What does it cost to align the spins of Er²¹⁺?

Er²¹⁺ (silver-like erbium) has 47 electrons and a fixed nucleus, with H = Σᵢ(−½∇ᵢ² − 68/rᵢ) + W (continuum, nonrelativistic, atomic units), where W sums 1/rᵢⱼ over 1081 pairs. Bound the lowest energy E(S) at total spin S = 1/2, 7/2, 15/2, 21/2, 29/2, 35/2, 37/2, 45/2 and 47/2, and compare it with the ground state's, E₀.

Bounds, including those on the percentage cost of full polarization, are rounded outwards (lower ones down, upper ones up). Gaps and percentages come from the printed numbers.

The Hartree–Fock determinant [Kr] 4d¹⁰ 4f ²F° gives E₀ ≤ −12331. A multiplet of spin S or more has a component with 47/2 + S electrons up and 47/2 − S down, which fill levels separately. Without W, shell n holds n² of each at −2312/n²:

S | up, by shell | down, by shell | Σ 1/(2n²) | E(S) ≥
1/2 | 1 + 4 + 9 + 10 | 1 + 4 + 9 + 9 | 115/32 | −16618
7/2 | 1 + 4 + 9 + 13 | 1 + 4 + 9 + 6 | 115/32 | −16618
15/2 | 1 + 4 + 9 + 16 + 1 | 1 + 4 + 9 + 2 | 1433/400 | −16566
21/2 | 1 + 4 + 9 + 16 + 4 | 1 + 4 + 8 | 793/225 | −16298
29/2 | 1 + 4 + 9 + 16 + 8 | 1 + 4 + 4 | 761/225 | −15640
35/2 | 1 + 4 + 9 + 16 + 11 | 1 + 4 + 1 | 737/225 | −15147
37/2 | 1 + 4 + 9 + 16 + 12 | 1 + 4 | 81/25 | −14982
45/2 | 1 + 4 + 9 + 16 + 16 | 1 | 141/50 | −13040
47/2 | 1 + 4 + 9 + 16 + 17 | 0 | 117/50 | −10821

This already excludes S = 47/2 for the ground state. Smearing the 47 electrons to Gaussians of width s lowers their repulsion, and their difference from a screening charge (charges q shaped like exp(−r²/a²)) has a positive Coulomb energy. Dropping that square gives Onsager's inequality W ≥ Σᵢu(rᵢ) − D, with u(r) = maxₛ[Σq erf(r/√(a² + s²))/r − 1/(√(2π)s)] and D = ΣΣqq′/√(π(a² + a′²)). That leaves independent electrons, whose lowest levels we add up. In −½∇² − 68/r + u with no condition on the spin, (q, a) = (1.6, 0.021), (5.9, 0.061), (16.4, 0.16), (23, 0.44) gives D ≤ 3760.83 and, per electron, the lower bounds 1s² −2007.67, 2s² −346.72, 2p⁶ −333.32, 3s² −96.39, 3p⁶ −90.12, 3d¹⁰ −78.10, 4s² −35.80, 4p⁶ −33.14, 4d¹⁰ −28.25, 4f −22.03, so E₀ ≥ −8798.17 − 3760.83 ≥ −12559.

Refitting the screening for each S, and taking a determinant of that spin, brackets each excitation energy:

S | determinant | E(S) ≤ | E(S) ≥ | E(S) − E₀
1/2 | [Kr] 4d¹⁰ 4f | −12331 | −12559 | 0 to 228
7/2 | [Kr] 4d⁷ 4f⁴ | −12313 | −12541 | 0 to 246
15/2 | [Ar] 3d¹⁰ 4s² 4p⁴ 4d⁵ 4f⁷ 5s | −12278 | −12502 | 0 to 281
21/2 | [Ar] 3d⁹ 4s 4p³ 4d⁵ 4f⁷ 5s 5p³ | −12186 | −12402 | 0 to 373
29/2 | [Ar] 3d⁵ 4s 4p³ 4d⁵ 4f⁷ 5s 5p³ 5d⁴ | −11921 | −12119 | 212 to 638
35/2 | [Ne] 3s² 3p³ 3d⁵ 4s 4p³ 4d⁵ 4f⁷ 5s 5p³ 5d⁵ 5f² | −11668 | −11851 | 480 to 891
37/2 | [Ne] 3s 3p³ 3d⁵ 4s 4p³ 4d⁵ 4f⁷ 5s 5p³ 5d⁵ 5f³ | −11575 | −11752 | 579 to 984
45/2 | 1s² 2s 2p³ 3s 3p³ 3d⁵ 4s 4p³ 4d⁵ 4f⁷ 5s 5p³ 5d⁵ 5f⁷ | −10160 | −10293 | 2038 to 2399
47/2 | 1s 2s 2p³ 3s 3p³ 3d⁵ 4s 4p³ 4d⁵ 4f⁷ 5s 5p³ 5d⁵ 5f⁷ 5g | −8099 | −8207 | 4124 to 4460

Here are the certificates for four of these rows. For S = 21/2, (q, a) = (2, 0.023), (7, 0.07), (18.1, 0.19), (19.4, 0.51) and D ≤ 3576.26 (the unrounded sum of self-energies near 69.4, 279, 688, 294 and cross terms near 214, 213, 85.8, 706, 298, 728). For S = 29/2, (q, a) = (2.2, 0.024), (8.2, 0.076), (18.2, 0.23), (18.1, 0.62) and D ≤ 3267.38 (the unrounded sum of self-energies near 80.5, 353, 575, 211 and cross terms near 255, 195, 72.4, 695, 268, 562). For S = 37/2, (q, a) = (2.3, 0.025), (8.8, 0.081), (15.8, 0.25), (19.9, 0.67) and D ≤ 2995.57 (the unrounded sum of self-energies near 84.4, 381, 398, 236 and cross terms near 269, 163, 77.0, 597, 293, 496). For S = 47/2, (q, a) = (1.8, 0.035), (6, 0.1), (16.1, 0.26), (23, 0.67) and D ≤ 2405.13 (the unrounded sum of self-energies near 36.9, 144, 398, 315 and cross terms near 115, 125, 69.6, 391, 230, 581). Lower bounds on the filled levels:

subshell | S = 21/2 | S = 29/2 | S = 37/2 | S = 47/2
1s | 1↑ 1↓ −2015.00 | 1↑ 1↓ −2028.18 | 1↑ 1↓ −2042.09 | 1↑ −2112.60
2s | 1↑ 1↓ −353.07 | 1↑ 1↓ −365.05 | 1↑ 1↓ −375.91 | 1↑ −410.98
2p | 3↑ 3↓ −339.96 | 3↑ 3↓ −352.27 | 3↑ 3↓ −363.63 | 3↑ −404.08
3s | 1↑ 1↓ −100.36 | 1↑ 1↓ −107.84 | 1↑ −115.01 | 1↑ −128.58
3p | 3↑ 3↓ −94.23 | 3↑ 3↓ −102.06 | 3↑ −109.54 | 3↑ −124.57
3d | 5↑ 4↓ −82.62 | 5↑ −91.43 | 5↑ −99.58 | 5↑ −116.63
4s | 1↑ −38.05 | 1↑ −41.27 | 1↑ −44.50 | 1↑ −49.29
4p | 3↑ −35.40 | 3↑ −38.67 | 3↑ −41.98 | 3↑ −47.12
4d | 5↑ −30.55 | 5↑ −33.95 | 5↑ −37.42 | 5↑ −42.90
4f | 7↑ −24.30 | 7↑ −27.85 | 7↑ −31.72 | 7↑ −36.90
5s | 1↑ −19.01 | 1↑ −20.07 | 1↑ −21.21 | 1↑ −22.79
5p | 3↑ −17.86 | 3↑ −18.90 | 3↑ −20.04 | 3↑ −21.70
5d | empty | 4↑ −16.82 | 5↑ −17.94 | 5↑ −19.61
5f | empty | empty | 3↑ −15.37 | 7↑ −16.76
5g | empty | empty | empty | 1↑ −13.44

So E(21/2) ≥ −8825.27 − 3576.26 ≥ −12402, E(29/2) ≥ −8851.30 − 3267.38 ≥ −12119, E(37/2) ≥ −8756.03 − 2995.57 ≥ −11752 and E(47/2) ≥ −5801.41 − 2405.13 ≥ −8207. As −12119 > −12331, every ground state of Er²¹⁺ has S ≤ 27/2. S = 21/2 is not excluded: its determinant is 145 above the best one, but its gap is 216. Between neighbouring rows the bounds prove E(21/2) < E(29/2), E(29/2) < E(35/2), E(37/2) < E(45/2) and E(45/2) < E(47/2).

Each gap, split by evaluating the steps in the determinant, against its exchange energy X (uncertified):

S | gap | smearing loss | dropped square | the rest | X | gap/X
1/2 | 228 | 100 | 126 | 2 | 241 | 0.95
7/2 | 228 | 99 | 126 | 3 | 241 | 0.95
15/2 | 224 | 97 | 124 | 3 | 242 | 0.93
21/2 | 216 | 93 | 120 | 3 | 239 | 0.90
29/2 | 198 | 85 | 111 | 2 | 230 | 0.86
35/2 | 183 | 78 | 103 | 2 | 227 | 0.81
37/2 | 177 | 75 | 100 | 2 | 227 | 0.78
45/2 | 133 | 54 | 77 | 2 | 208 | 0.64
47/2 | 108 | 40 | 67 | 1 | 192 | 0.56

From S = 1/2 to 47/2 the antiparallel pairs, which no Fermi hole keeps apart, go from 552 to 0, and the smearing loss from 41% to 21% of X. Full polarization costs between 33.4% and 35.6% of the total binding energy.